Weighted clusters for the spin-1/2 ring-exchange model on the frustrated bilayer honeycomb lattice, J = (0.6, 1, 1), K = 1

Spins 1/2 sit on the infinite frustrated bilayer honeycomb lattice. Its 2D cell has four sites (A1 to A4), and A4(−1,0) is A4 shifted by (−1,0) cells. Each cell's 14 bonds form three symmetry classes:
class 1, J₁ = 0.6: A1–A4, A1–A4(−1,0), A1–A4(0,−1), A2–A3, A2–A3(1,0), A2–A3(0,1) (in a layer, making separate nets)
class 2, J₂ = 1: A1–A3, A2–A4 (rungs, making dimers)
class 3, J₃ = 1: A1–A2, A1–A2(−1,0), A1–A2(0,−1), A3–A4, A3–A4(−1,0), A3–A4(0,−1) (diagonals between the layers, making separate nets)
H = Σ J Sᵢ·Sⱼ + K Σ R counts each bond once, with K = 1 and ħ = 1. Each cell has a term R on the rings A1–A3–A2(−1,0)–A4(−1,0), A1–A3–A2(0,−1)–A4(0,−1) and A1–A3–A2–A4. It is the cyclic permutation of the four spins plus its inverse. Bound the ground-state energy per site, e.

Bounds are rounded outwards (lower ones down, upper ones up). Unless stated otherwise, gaps and percentages come from the printed numbers.

Let c₁, c₂, c₃ be the means of ⟨S·S⟩ over each class and r that of ⟨R⟩ over the rings. Then e = 0.9 c₁ + 0.5 c₂ + 1.5 c₃ + 0.75 r. One bond has S·S = −3/4, 1/4 at total spin 0, 1, with levels −0.45, 0.15 in class 1; −0.75, 0.25 in classes 2 and 3. R lies between −2 and 2. Term by term, e ≥ −(3/2) × 0.45 − 2 × 0.75 − (3/4) × 2 = −3.6750.

Any state bounds e from above. These repeat a unit along the given cell vectors, perhaps with commuting or disjoint gates on top, so that interval arithmetic can evaluate them on the infinite lattice.
optimized unit | repeated by | e ≤
four unentangled spins | (1,0) (0,1) | −0.7566
one 12-site cluster | (1,1) (1,−2) | −1.2459
one 12-site cluster joined by three 4-site gates | (1,1) (1,−2) | −1.3728

For Anderson's cluster bound, spread one cell's total couplings, 3.6 for c₁, 2 for c₂, 6 for c₃ and 3 for r, over the matching terms in a cluster, to make an operator W. Averaged over its symmetry copies, ⟨W⟩ = 4e in the ground state, so e ≥ λ/4 for its lowest eigenvalue λ. The weights can be tuned, and other terms added with weights that cancel over equivalent places, since neither changes that average. These are six of 36 clusters tried with tuned weights, each the best trade-off of bound and simplicity in its size range, except V, picked as a weaker contrast:
I, A1 with five of its seven neighbours: A1, A3, A4(−1,0), A4(0,−1), A2(−1,0), A2(0,−1)
II, a class-2 bond with its six neighbours: A1, A3, A2, A4, A2(−1,0), A2(0,−1), A4(−1,0), A4(0,−1)
III, A1 with its seven neighbours and two further sites: A1, A4, A3, A2, A4(−1,0), A4(0,−1), A2(−1,0), A2(0,−1), A1(−1,0), A1(0,−1)
IV, a tetrahedron with its eight neighbours: A1, A2, A3, A4, A1(1,0), A1(0,1), A2(−1,0), A2(0,−1), A3(1,0), A3(0,1), A4(−1,0), A4(0,−1)
V, a class-3 bond with six of its ten neighbours and four further sites: A1, A2, A3, A4, A1(1,0), A1(0,1), A2(−1,0), A2(0,−1), A1(1,−1), A1(−1,1), A2(1,−1), A2(−1,1)
VI, a class-1 bond with its ten neighbours and four further sites: A1, A4, A2, A3, A1(1,0), A1(0,1), A4(−1,0), A4(0,−1), A2(−1,0), A2(0,−1), A3(1,0), A3(0,1), A1(−1,0), A1(0,−1), A4(1,0), A4(0,1)

The table has certified lower bounds on e, with the number of free weights in brackets. The gap is from a row's best bound to the best trial state's energy, relative to 1.5603, that state's depth below the infinite-temperature energy 0.1875.
cluster | sites | bonds by class | equal weights | tuned weights | added pair terms | added four-site terms | gap | seconds
I | 6 | 4+3+4 | −2.0393 | −1.9414 (1) | none free | none free | 36% | <0.1
II | 8 | 6+4+6 | −1.7878 | −1.6091 (1) | none free | none free | 15% | 0.2
III | 10 | 8+4+8 | −1.7196 | −1.6089 (11) | −1.5792 (19) | −1.5371 (146) | 11% | 5
IV | 12 | 10+6+10 | −1.7105 | −1.5512 (4) | −1.5417 (6) | −1.5316 (44) | 10% | 3
V | 12 | 6+2+12 | −2.1177 | −1.9244 (5) | −1.8628 (11) | −1.7015 (105) | 21% | 12
VI | 16 | 14+6+14 | −1.6403 | −1.5334 (9) | −1.5176 (23) | not run | 9.3% | 24
On VI, tuned weights close 40% of the gap from −1.6403 and added pair terms 5.9%. The 10 sites of III beat the 12 of V by 0.1644.

Number the sites of VI from 1 to 16. Each row's terms share its weight evenly.
for | terms | equal weight | mean in a ground state of that W | tuned weight
c₁ | 1–2 | 9/35 | −0.058 | −0.4
c₁ | 1–7, 1–8, 2–5, 2–6 | 36/35 | −0.084 | 2.1
c₁ | 3–4 | 9/35 | −0.057 | −0.4
c₁ | 3–11, 3–12, 4–9, 4–10 | 36/35 | −0.085 | 2
c₁ | 5–15, 6–16, 7–13, 8–14 | 36/35 | −0.092 | 0.3
c₂ | 1–4, 2–3 | 2/3 | −0.112 | 1.7
c₂ | 5–11, 6–12, 7–9, 8–10 | 4/3 | −0.243 | 0.3
c₃ | 1–3, 2–4 | 6/7 | −0.097 | 0.9
c₃ | 1–9, 1–10, 2–11, 2–12 | 12/7 | −0.192 | 2.5
c₃ | 3–5, 3–6, 4–7, 4–8 | 12/7 | −0.196 | 1.9
c₃ | 9–13, 10–14, 11–15, 12–16 | 12/7 | −0.164 | 0.7
r | 1–4–3–2 | 0.6 | −0.850 | 1.4
r | 1–4–9–7, 1–4–10–8, 5–11–3–2, 6–12–3–2 | 2.4 | −1.803 | 1.6
Equal weights let r be −1.803 on 1–4–9–7 but −0.850 on the equivalent 1–4–3–2. Tuning gives these two terms the weights 0.40 and 1.4, and both means become −1.497 in a mixture of the tuned W's lowest states. For total Sᶻ = 0, 1, 2, 3, 4, W's lowest levels are −6.1359, −6.1345, −6.1129, −5.9338, −5.7122, and no other sector goes below the least of them. With these rounded weights, interval Cholesky factorization proves W ≥ −6.1359, so e ≥ −1.5340. The table's −1.5334 comes from a separate certificate, with the weights tuned to seven decimals.

That optimum still tells apart operators that the lattice makes equivalent. Added terms equalize the sets (a), (b) and (c) in turn, each the best of up to four tried, using nine of the 14 further free weights.
set | added terms | mean just before its turn | weight
(a) | S·S on 1–11, 1–12, 2–9, 2–10 | −0.005 | −0.2
(a) | S·S on 3–7, 3–8, 4–5, 4–6 | −0.009 | 0.16
(a) | S·S on 3–15, 3–16, 4–13, 4–14 | 0.025 | 0.64
(a) | S·S on 5–12, 6–11, 7–10, 8–9 | −0.027 | −0.6
(b) | S·S on 3–13, 3–14, 4–15, 4–16 | −0.043 | 0.42
(b) | S·S on 5–9, 6–10, 7–11, 8–12 | −0.148 | −0.42
(c) | S·S on 1–5, 1–6, 2–7, 2–8 | 0.043 | −0.12
(c) | S·S on 1–13, 1–14, 2–15, 2–16 | 0.045 | 0.26
(c) | S·S on 3–9, 3–10, 4–11, 4–12 | 0.044 | 0.3
(c) | S·S on 5–6, 7–8 | −0.041 | −0.22
(c) | S·S on 9–10, 11–12 | −0.040 | −0.23
(c) | S·S on 13–14, 15–16 | 0.015 | 0.01
The 13 earlier weights are now −0.2, 1.48, 0.03, 2.01, 0.28, 1.8, 0.2, 1.41, 1.9, 2.24, 0.45, 1.17, 1.83. With this rounding, W ≥ −6.0797, so e ≥ −1.5200, a gain of 0.014. With unrounded weights, the three steps bring 34.4%, 35.3% and 30.3% of the gain. The table's −1.5176 comes from a separate certificate, with all 23 free weights tuned to seven decimals.

The best lower bound is the table's entry for VI with added pair terms, whose certificate isn't printed. So −1.5176 ≤ e ≤ −1.3728, which is 0.6162 to 0.7610 below the unentangled state's −0.7566. Diagonalizing 20 sites with periods (2,−3) (1,1) gives an uncertified −1.4661.
uncertified mean | optimum of cluster VI | best trial state | difference × coefficient in e
c₁ | −0.0549 | −0.0317 | 0.0209
c₂ | −0.1729 | −0.1928 | −0.0100
c₃ | −0.1760 | −0.1533 | 0.0341
r | −1.4903 | −1.3574 | 0.0997
The last column adds up to 0.1447, which differs from cluster VI's gap of 0.1448 owing to rounding.

Retuning cluster IV, without added terms, at other values of K gives these bounds, beside its uncertified means:
K | e ≥ | c₁ | c₂ | c₃ | r
0.25 | −0.8315 | −0.13 | 0.09 | −0.39 | −0.93
0.5 | −1.0349 | −0.06 | −0.04 | −0.34 | −1.22
0.75 | −1.2805 | −0.04 | −0.11 | −0.27 | −1.39
1.25 | −1.8367 | −0.06 | −0.18 | −0.16 | −1.55
1.5 | −2.1290 | −0.07 | −0.19 | −0.14 | −1.57
2 | −2.7207 | −0.07 | −0.20 | −0.12 | −1.58
Used as a trial state at another K, the original ground state has energy e + (0.75 r)(K − 1), which can't be below that row's bound. Since e ≤ −1.3728, K = 2 gives r ≥ (−2.7207 + 1.3728)/0.75 ≥ −1.798 and K = 0.25 gives r ≤ (−0.8315 + 1.3728)/(−0.5625) ≤ −0.962.